Ising model on the stacked triangular lattice: how to share the energy among clusters

The infinite stacked triangular lattice consists of the integer points (x, y, z), with metric R² = x² + xy + y² + 2z². Each site has a spin σ = ±1, and H = Σ J σᵢσⱼ − Σ h σᵢ, counting each pair once, with couplings labelled by symmetry class.

class | R² | example | pairs per site
1 | 1 | (0,0,0) to (1,0,0) | 3
2 | 2 | (0,0,0) to (0,0,1) | 1
3′ | 3 | (0,0,0) to (1,1,0), Δz = 0 | 3

Bound the ground-state energy per site, E₀, for (J₁, J₂, J₃′, h) = (3, 2, 1, 13), (4, 2, 1, 14) and (5, −3, −1, 11).

With spatial averages M = ⟨σ⟩ and C = ⟨σᵢσⱼ⟩, the energy per site is E = 3J₁C₁ + J₂C₂ + 3J₃′C₃′ − hM. If a cluster's energy ε averages to E over its symmetry images, then E₀ ≥ min ε. Equal shares divide each coefficient by the number of such terms in the cluster. Optimized shares, from a linear program, move weight between terms that are congruent under the lattice's symmetries. Consistent marginals also allow differences of congruent products that are not in H, which average to zero too. Every bound is checked exactly on all states. The clusters need not be nested, and a site's letter also stands for its value.

sites | cluster | terms in M, C₁, C₂, C₃′ | states up to symmetry
5 | a (2,−1,0), b (0,0,0), c (1,0,0), d (1,1,0), e (0,0,1) | 5, 3, 1, 3 | 24
8 | a (0,0,0), b (1,0,0), c (0,1,0), d (1,1,0), e (0,0,1), f (1,0,1), g (0,1,1), k (1,1,1) | 8, 10, 4, 2 | 58
12 | a (1,0,0), b (2,0,0), c (0,1,0), d (2,1,0), e (0,2,0), f (1,2,0), g (1,0,1), k (2,0,1), l (0,1,1), m (2,1,1), o (0,2,1), p (1,2,1) | 12, 12, 6, 12 | 237
14 | a (1,0,0), b (2,0,0), c (0,1,0), d (1,1,0), e (2,1,0), f (0,2,0), g (1,2,0), k (1,0,1), l (2,0,1), m (0,1,1), o (1,1,1), p (2,1,1), r (0,2,1), s (1,2,1) | 14, 24, 7, 12 | 904

The 5-site cluster can be checked by hand. The table below lists its states up to symmetry, with their sums of the terms in M, C₁, C₂, C₃′, and their energies.
For (3, 2, 1, 13), equal shares for (M, C₁, C₂, C₃′) are (−13/5, 3, 2, 1), which gives ε₁ ≥ −59/5. Adding (3/5)e + (1/2)(a + d) − (8/5)c + (1/2)(ac + cd) − bc, which averages to 0, gives ε₁′ ≥ −43/5.
For (4, 2, 1, 14), equal shares are (−14/5, 4, 2, 1), which gives ε₂ ≥ −77/5. Adding (4/5)e + (7/10)(a + d) − (11/5)c + (1/10)(ac + cd) − (1/5)bc, which averages to 0, gives ε₂′ ≥ −11.
For (5, −3, −1, 11), equal shares are (−11/5, 5, −3, −1), which gives ε₃ ≥ −138/5. Adding (33/10)e − (33/10)c, which averages to 0, gives ε₃′ ≥ −21.

abcde | sums of its terms | 5ε₁ | 5ε₁′ | 5ε₂ | 5ε₂′ | 5ε₃ | 5ε₃′
+++++ | 5, 3, 1, 3 | 5 | 5 | 15 | 15 | −10 | −10
++++− | 3, 3, −1, 3 | 11 | 5 | 23 | 15 | 42 | 9
+++−+ | 3, 1, 1, −1 | −19 | −29 | −17 | −25 | −18 | −18
+++−− | 1, 1, −1, −1 | −13 | −29 | −9 | −25 | 34 | 1
++−++ | 3, −3, 1, 3 | −59 | −43 | −77 | −55 | −138 | −105
++−+− | 1, −3, −1, 3 | −53 | −43 | −69 | −55 | −86 | −86
++−−+ | 1, −1, 1, −1 | −23 | −7 | −29 | −13 | −46 | −13
++−−− | −1, −1, −1, −1 | −17 | −7 | −21 | −13 | 6 | 6
+−+++ | 3, 1, −1, −1 | −39 | −29 | −37 | −35 | 12 | 12
+−++− | 1, 1, 1, −1 | 7 | 11 | 11 | 5 | 4 | −29
+−+−+ | 1, −1, −1, −1 | −43 | −43 | −49 | −55 | −16 | −16
+−+−− | −1, −1, 1, −1 | 3 | −3 | −1 | −15 | −24 | −57
+−−++ | 1, −1, −1, −1 | −43 | −37 | −49 | −29 | −16 | 17
+−−+− | −1, −1, 1, −1 | 3 | 3 | −1 | 11 | −24 | −24
+−−−+ | −1, 1, −1, −1 | 13 | 19 | 19 | 33 | 56 | 89
+−−−− | −3, 1, 1, −1 | 59 | 59 | 67 | 73 | 48 | 48
−++−+ | 1, −1, 1, −1 | −23 | −43 | −29 | −45 | −46 | −46
−++−− | −1, −1, −1, −1 | −17 | −43 | −21 | −45 | 6 | −27
−+−−+ | −1, 1, 1, −1 | 33 | 49 | 39 | 49 | 26 | 59
−+−−− | −3, 1, −1, −1 | 39 | 49 | 47 | 49 | 78 | 78
−−+−+ | −1, −3, −1, 3 | −27 | −37 | −41 | −55 | −64 | −64
−−+−− | −3, −3, 1, 3 | 19 | 3 | 7 | −15 | −72 | −105
−−−−+ | −3, 3, −1, 3 | 89 | 95 | 107 | 115 | 108 | 141
−−−−− | −5, 3, 1, 3 | 135 | 135 | 155 | 155 | 100 | 100

For (3, 2, 1, 13), take σ = −1 only at (0,0,0), with periods (1,0,1), (1,0,−1), (0,2,0) (4-site cell). Its moments (M, C₁, C₂, C₃′) are (1/2, 0, 0, 0), so E₀ ≤ −13/2. The table gives a lowest state of each cluster under equal shares, and its lower bounds. Gaps, in brackets, are relative to the ordering energy (a uniformly random configuration’s energy minus this one’s), 13/2. An entry “same” repeats the bound to its left.

sites | lowest state | equal | optimized | marginals
5 | ++−++ | −59/5 (82%) | −43/5 (32%) | same
8 | +++−−+++ | −77/10 (18%) | −47/7 (3.3%) | −20/3 (2.6%)
12 | ++−−+++−++−+ | −9 (38%) | same | same
14 | ++−+−+++−+−+−+ | −99/14 (8.8%) | −13/2 | same

So E₀ = −13/2. On 5 sites equal shares pick ++−++, which, averaged over the cluster's symmetries, gives ⟨c⟩ = −1 but ⟨e⟩ = 1, although these are congruent. On 8 sites optimized shares still allow +++−+−−+ (2/7), +++−−+−+ (2/7) and ++−−−−++ (3/7), which give ⟨abcf⟩ = 1/7 but ⟨abce⟩ = 3/7.

For (4, 2, 1, 14), take σ = −1 only where y + z ≡ 0 mod 2 (2-site cell). Its moments are (0, −1/3, −1, −1/3), so E₀ ≤ −7. Gaps, in brackets, are relative to the ordering energy, 7.

sites | lowest state | equal | optimized | marginals
5 | ++−++ | −77/5 (120%) | −11 (57%) | same
8 | +++−−+++ | −38/5 (8.6%) | −51/7 (4.1%) | −65/9 (3.2%)
12 | +−−++−−++−−+ | −11 (57%) | same | same
14 | ++−+−+++−+−+−+ | −55/7 (12%) | −7 | same

So E₀ = −7.

For (5, −3, −1, 11), take σ = −1 only where x − y ≡ 0 mod 3 (3-site cell). Its moments are (1/3, −1/3, 1, 1), so E₀ ≤ −44/3. Gaps, in brackets, are relative to the ordering energy, 44/3. Consistent marginals gain nothing over optimized shares on these clusters.

sites | lowest state | equal | optimized
5 | ++−++ | −138/5 (88%) | −21 (43%)
8 | +−−++−−+ | −15 (2.3%) | −44/3
12 | +−−++−+−−++− | −21 (43%) | same
14 | +−−+++−+−−+++− | −211/14 (2.8%) | −44/3

So E₀ = −44/3.

The linear programs for the two largest clusters took 0.08 s on 12 sites and 0.4 s on 14 sites.